Moment hierarchy for the spin-1 Heisenberg model on the doubly decorated simple cubic lattice, J = (1, 0.5)

Spins 1 sit on the infinite simple cubic lattice with two extra sites in a row on every bond. Its 3D cell has seven sites (A, B1 to B6), and B2(−1,0,0) is B2 shifted by (−1,0,0) cells. Each cell's nine bonds form two symmetry classes:
class 1, J₁ = 1: A–B1, A–B2, A–B3, A–B4, A–B5, A–B6 (making six-arm stars)
class 2, J₂ = 0.5: B1–B2(−1,0,0), B3–B5(0,0,1), B4–B6(0,−1,0) (making dimers)
H = Σ J Sᵢ·Sⱼ counts each bond once, with ħ = 1. Bound the ground-state energy per site, e.

Bounds and proved ranges are rounded outwards (lower ends down, upper ends up). Gaps and percentages come from the printed numbers.

Let c₁, c₂ be the means of ⟨S·S⟩ over each class. Then e = (6/7)c₁ + (3/14)c₂. Squares give a first bound. Their four-spin terms cancel by S×S = iS, and an unbonded pair is given its extreme S·S.
Let S be A's spin, and L₁ the sum over B1, B2, B3, B4, B5, B6. For U = −7S − L₁ + iS×L₁ and V = 7 + S·L₁,
  0 ≤ U†·U + V² = 147 + 39S·L₁ + 3L₁².
On average S·L₁ = 6c₁ and L₁² ≤ 42, so 234c₁ ≥ −273.
Let S be B1's spin, and L₁ the spin of A and L₂ the spin of B2(−1,0,0). For U = −2.5 S − 0.6 L₁ − L₂ + iS×(0.6 L₁ + L₂) and V = 2.5 + S·(0.6 L₁ + L₂),
  0 ≤ U†·U + V² = 18.75 + 7.92 S·L₁ + 12S·L₂ + 1.08 L₁² + 3.6 L₁·L₂ + 3L₂².
On average S·L₁ = c₁, S·L₂ = c₂, L₁² = 2, L₁·L₂ ≤ 1 and L₂² = 2, so 7.92 c₁ + 12c₂ ≥ −30.51.
Multiplying by 0.003059 and 1/56 and adding gives e ≥ −1.37993 + R, with the remainder R = −0.0001 c₁ (rounded away from zero). Since c₁ ≤ 1, R ≥ −0.0001. So e ≥ −1.3801.

Any state bounds e from above. These repeat a unit along the given cell vectors, perhaps with commuting or disjoint gates on top, so that interval arithmetic can evaluate them on the infinite lattice.
optimized unit | repeated by | e ≤
14 unentangled spins | (1,1,0) (1,0,1) (0,1,1) | −1.0714
14 spins with 18 commuting gates exp(−iθSᶻSᶻ), one a bond, in local axes | (1,1,0) (1,0,1) (0,1,1) | −1.2327
two 7-site clusters | (1,1,0) (1,0,1) (0,1,1) | −1.2034
four 7-site clusters joined by four 3-site and eight 2-site gates | (1,1,−2) (1,0,1) (0,1,1) | −1.2515

The matrix ⟨P†Q⟩ over any list of operators is positive semidefinite in every state. A ground state averaged over symmetries keeps its energy, so entries can be equated under translations and 48 point operations, and many vanish or coincide by spin symmetries and time reversal. Optimizing over the remaining entries, or moments, is a semidefinite program, whose dual certificate is verified in interval arithmetic. Lists are centred on A and B1, with 1 included, and reach is the sum of an operator's sites' distances from the centre, in bonds. For example, with A, B1, B2 as sites 0 to 2, the matrix's real part, summed over components, includes
P \ Q | S₀ | S₁ | S₂ | iS₀×S₁ | iS₀×S₂
S₀ | 2 | c₁ | c₁ | −c₁ | −c₁
S₁ | c₁ | 2 | ⟨S₁·S₂⟩ | c₁ | 0
S₂ | c₁ | ⟨S₁·S₂⟩ | 2 | 0 | c₁
iS₀×S₁ | −c₁ | c₁ | 0 | 4 − c₁ − ⟨(S₀·S₁)²⟩ | 2⟨S₁·S₂⟩ − Re⟨(S₀·S₁)(S₀·S₂)⟩
iS₀×S₂ | −c₁ | 0 | c₁ | 2⟨S₁·S₂⟩ − Re⟨(S₀·S₁)(S₀·S₂)⟩ | 4 − c₁ − ⟨(S₀·S₂)²⟩

rung | operators added (how many at each centre) | moments | e ≥ | relative gap to −1.2515 | uncertified c₁, c₂ | seconds
1 | Sᵢ to reach 1 (7+3) | 5 | −2.1429 | 71% | −2.00, −2.00 | <0.1
2 | Sᵢ to reach 6 (97+105) | 120 | −2.1429 | 71% | −2.00, −2.00 | 0.2
3 | Sᵢ·Sⱼ on bonds to reach 11 (108+108) | 261 | −2.1429 | 71% | −2.00, −2.00 | 0.4
4 | Sᵢ×Sⱼ on bonds to reach 9 (78+58) | 433 | −1.3299 | 6.3% | −1.21, −1.35 | 1
5 | rank-2 SᵢSⱼ on bonds to reach 9 (78+58) | 433 | −1.3299 | 6.3% | −1.21, −1.35 | 1
6 | products of spins two steps apart to reach 4 (81+81) | 920 | −1.2733 | 1.7% | −1.13, −1.44 | 2
7 | three-spin products to reach 5 (84+68) | 1337 | −1.2685 | 1.4% | −1.13, −1.42 | 5
8 | Sᵢ to reach 8 (253+209); Sᵢ·Sⱼ on bonds to reach 15 (264+228); Sᵢ×Sⱼ on bonds to reach 11 (108+108); rank-2 SᵢSⱼ on bonds to reach 15 (264+228); products of spins two steps apart to reach 6 (171+141); three-spin products to reach 8 (108+148) | 4066 | −1.2670 | 1.2% | −1.13, −1.41 | 66
Rank 2 is the symmetric traceless part of the tensor product, and pairs two steps apart get all three products. Three-spin products live on connected triples, as Sᵢ(Sⱼ·Sₖ) and Sᵢ·(Sⱼ×Sₖ). The levels of a six-arm star require 6c₁ ≥ −7, but rungs 1, 2, 3, 4 and 5 have −12.00, −12.00, −12.00, −7.26 and −7.26. Rung 6 has −6.78.

Starting from rung 7's −1.2685, each group of operators is either dropped or extended by one shell, and the extensions' gains were used to choose rung 8:
operators | e ≥ if dropped | next reach (how many) | moments | e ≥ if extended
Sᵢ | −1.2981 | 7 (175+139) | 1538 | −1.2680
Sᵢ·Sⱼ on bonds | −1.2716 | 13 (186+150) | 1466 | −1.2685
Sᵢ×Sⱼ on bonds | −1.3710 | 11 (108+108) | 1537 | −1.2681
rank-2 SᵢSⱼ on bonds | −1.2685 | 11 (108+108) | 1537 | −1.2685
products of spins two steps apart | −1.2776 | 6 (171+141) | 1687 | −1.2679
three-spin products | −1.2733 | 6 (108+108) | 1771 | −1.2679
Dropping Sᵢ×Sⱼ on bonds costs most, 0.1025 or 603% of that rung's gap.

Rung 8 raises the −1.3801 worked out above to −1.2670, with a separate certificate that isn't printed. So −1.2670 ≤ e ≤ −1.2515, which is 0.1801 to 0.1956 below the unentangled state's −1.0714. Quantum Monte Carlo on 1512 sites at temperature 1/20 gives an uncertified −1.2566 ± 0.0002, 67% of the way from the lower bound to the upper. Minimizing and maximizing a mean under rung 7 and e ≤ −1.2515 bounds it too.
symmetry-averaged mean | rung 8, uncertified | best trial state | proved range
c₁ | −1.126 | −1.124 | −1.160 to −1.062
c₂ | −1.410 | −1.344 | −1.592 to −1.200
S·S on A–B1(1,0,0) (2 steps) | 0.880 | not run | 0.758 to 0.957
S·S on A–A(1,0,0) (3 steps) | −0.724 | not run | −0.966 to −0.439
S·S on A–B1(0,1,0) (4 steps) | 0.785 | not run | 0.532 to 0.929
S·S on A–B1(−1,0,0) (4 steps) | 0.785 | not run | 0.444 to 0.969

At other values of J₂, rung 7 and a state with commuting gates, its repeating unit and angles chosen afresh for each row, give these bounds, beside the rung's uncertified means:
J₂ | e ≥ | e ≤ | relative gap | c₁ | c₂ | S·S on A–B1(1,0,0)
−0.1 | −1.0406 | −1.0292 | 1.1% | −1.17 | 0.95 | −0.82
0.1 | −1.0466 | −1.0311 | 1.5% | −1.16 | −1.14 | 0.90
0.3 | −1.1517 | −1.1269 | 2.2% | −1.15 | −1.30 | 0.90
0.7 | −1.3936 | −1.3458 | 3.6% | −1.10 | −1.50 | 0.87
0.9 | −1.5250 | −1.4641 | 4.2% | −1.08 | −1.56 | 0.85
1.3 | −1.8011 | −1.7108 | 5.3% | −1.03 | −1.65 | 0.81